He⁺ in a three-quarter ball: local-energy bounds

In atomic units, H = −½∇² − 2/r acts in the 3D continuum region r < 4, 0 < φ < 3π/2, with ψ = 0 at r = 4 and ψ = 0 on the flat part of the boundary. The wave function is regular at r = 0. Bound E, the lowest level with the angular factor (sin θ)^(2/3) sin(2φ/3), from both sides. Levels are counted within that sector.

Bounds, including intermediate ones, are rounded outwards (lower ones down, upper ones up). Gaps and shortfalls come from the printed numbers.

Removing the wall at r = 4 lowers every level, to the Coulomb level n = 2/3 + 1 = 5/3, so E ≥ −2²/(2·(5/3)²) = −0.7200. The tangent 2/r ≤ (49/72)/r² + 72/49 turns the empty cavity's Bessel order 7/6 into 0. That function's first positive zero exceeds 2.404, so E ≥ 2.404²/32 − 72/49 ≥ −1.289.

The angular factor is an eigenfunction of the angular Laplacian with eigenvalue −10/9. Put r = 4x and write the radial function as r^(2/3) f(x). On 0 < x < 1,
  Hf = [−3x f″ − 10f′ − 48f]/(96x).
The boundary condition is f(1) = 0. If f > 0 inside, E lies between the extremes of the local energy e = Hf/f (Barta). For e to stay finite, f needs f′(0) = −(24/5)f(0) (the cusp) and f″(1) = −(10/3)f′(1).

For f = a₀ + a₁x + a₂x² + a₃x³ that means 24a₀ + 5a₁ = 0, a₀ + a₁ + a₂ + a₃ = 0 and 5a₁ + 13a₂ + 24a₃ = 0, so f = 55 − 264x + 336x² − 127x³ = (1 − x)(55 − 209x + 127x²). It has a zero between 0 and 1/2, since f(1/2) = −71/8, and gives no bound.

Degree 6 allows:
  f = (1 − x)(55 − 209x + 383x² − 386x³ + 204x⁴ − 44x⁵) = 55 − 264x + 592x² − 769x³ + 590x⁴ − 248x⁵ + 44x⁶,
  f′ = −264 + 1184x − 2307x² + 2360x³ − 1240x⁴ + 264x⁵,
  f″ = 1184 − 4614x + 7080x² − 4960x³ + 1320x⁴,
  96x·Hf = −2720x + 8496x² − 7928x³ − 1040x⁴ + 5304x⁵ − 2112x⁶,
  e = (−340 + 722x − 269x² − 399x³ + 264x⁴)/(660 − 2508x + 4596x² − 4632x³ + 2448x⁴ − 528x⁵).
Expand both polynomials in x^j(1 − x)^(5 − j):
j | numerator | denominator | ratio
0 | −340 | 660 | −0.515
1 | −978 | 792 | −1.235
2 | −781 | 1164 | −0.671
3 | −274 | 708 | −0.387
4 | −153 | 240 | −0.638
5 | −22 | 36 | −0.611
The denominators are positive, so f has no other zero and e is a weighted mean of the ratios. Rows 1 and 3 prove −1.235 ≤ E ≤ −0.387. Subdivision sharpens that to −0.741 ≤ E ≤ −0.515, with e least near x = 0.38.

Degree 8 does better:
  f = (1 − x)(60 − 228x + 454x² − 593x³ + 533x⁴ − 318x⁵ + 113x⁶ − 18x⁷) = 60 − 288x + 682x² − 1047x³ + 1126x⁴ − 851x⁵ + 431x⁶ − 131x⁷ + 18x⁸,
  f′ = −288 + 1364x − 3141x² + 4504x³ − 4255x⁴ + 2586x⁵ − 917x⁶ + 144x⁷,
  f″ = 1364 − 6282x + 13512x² − 17020x³ + 12930x⁴ − 5502x⁵ + 1008x⁶,
  96x·Hf = −3908x + 17520x² − 35320x³ + 39562x⁴ − 23802x⁵ + 4988x⁶ + 1824x⁷ − 864x⁸,
  e = (−1954 + 6806x − 10854x² + 8927x³ − 2974x⁴ − 480x⁵ + 432x⁶)/(2880 − 10944x + 21792x² − 28464x³ + 25584x⁴ − 15264x⁵ + 5424x⁶ − 864x⁷).
Expand both polynomials in x^j(1 − x)^(7 − j):
j | numerator | denominator | ratio
0 | −1954 | 2880 | −0.6785
1 | −6872 | 9216 | −0.7457
2 | −11052 | 16608 | −0.6655
3 | −11643 | 17136 | −0.6794
4 | −8076 | 11568 | −0.6981
5 | −3324 | 4944 | −0.6723
6 | −854 | 1248 | −0.6843
7 | −97 | 144 | −0.6736
Rows 1 and 2, rounded outwards, prove −0.7457 ≤ E ≤ −0.6654. Subdivision sharpens that to −0.7004 ≤ E ≤ −0.6736, with e least near x = 0.22.

The next level in the sector is Δ ≈ 1.00 higher. Polynomials fitted to flatten e about a numerical solution's energy, checked exactly, give:
degree | lower | upper | gap/Δ | seconds
5 | −0.94 | −0.33 | 0.61 | 0.005
7 | −0.707 | −0.678 | 0.029 | 0.01
9 | −0.69325 | −0.69258 | 6.7e-4 | 0.01
11 | −0.6929242 | −0.6929144 | 9.8e-6 | 0.02
14 | −0.6929193105 | −0.6929193015 | 9.0e-9 | 0.04

At E ≈ −0.6929 the eigenfunction's series begins 1 − 4.8x + 11.4x² − 18.1x³ + 21.4x⁴ − 20.3x⁵, and f/60 begins 1 − 4.8x + 11.4x² − 17.5x³ + 18.8x⁴ − 14.2x⁵. The printed f of degree 8 has ⟨r⟩ ≈ 1.613, against 1.606 for the eigenfunction (both uncertified). Its bounds are 0.027 Δ apart, while its mean energy is only 3.3e-5 Δ above E (from unrounded values). The comparison bounds fall short of the best upper bound by 0.027 Δ (free atom) and 0.60 Δ (inverse-square tangent).

The sector's lowest level of H + gr² is concave in g, with slope ⟨r²⟩. Local-energy bounds put it above −0.689894 at g = 0.001, above −0.695957 at g = −0.001 and below −0.692919 at g = 0. The two chords give 3.025 ≤ ⟨r²⟩ ≤ 3.038.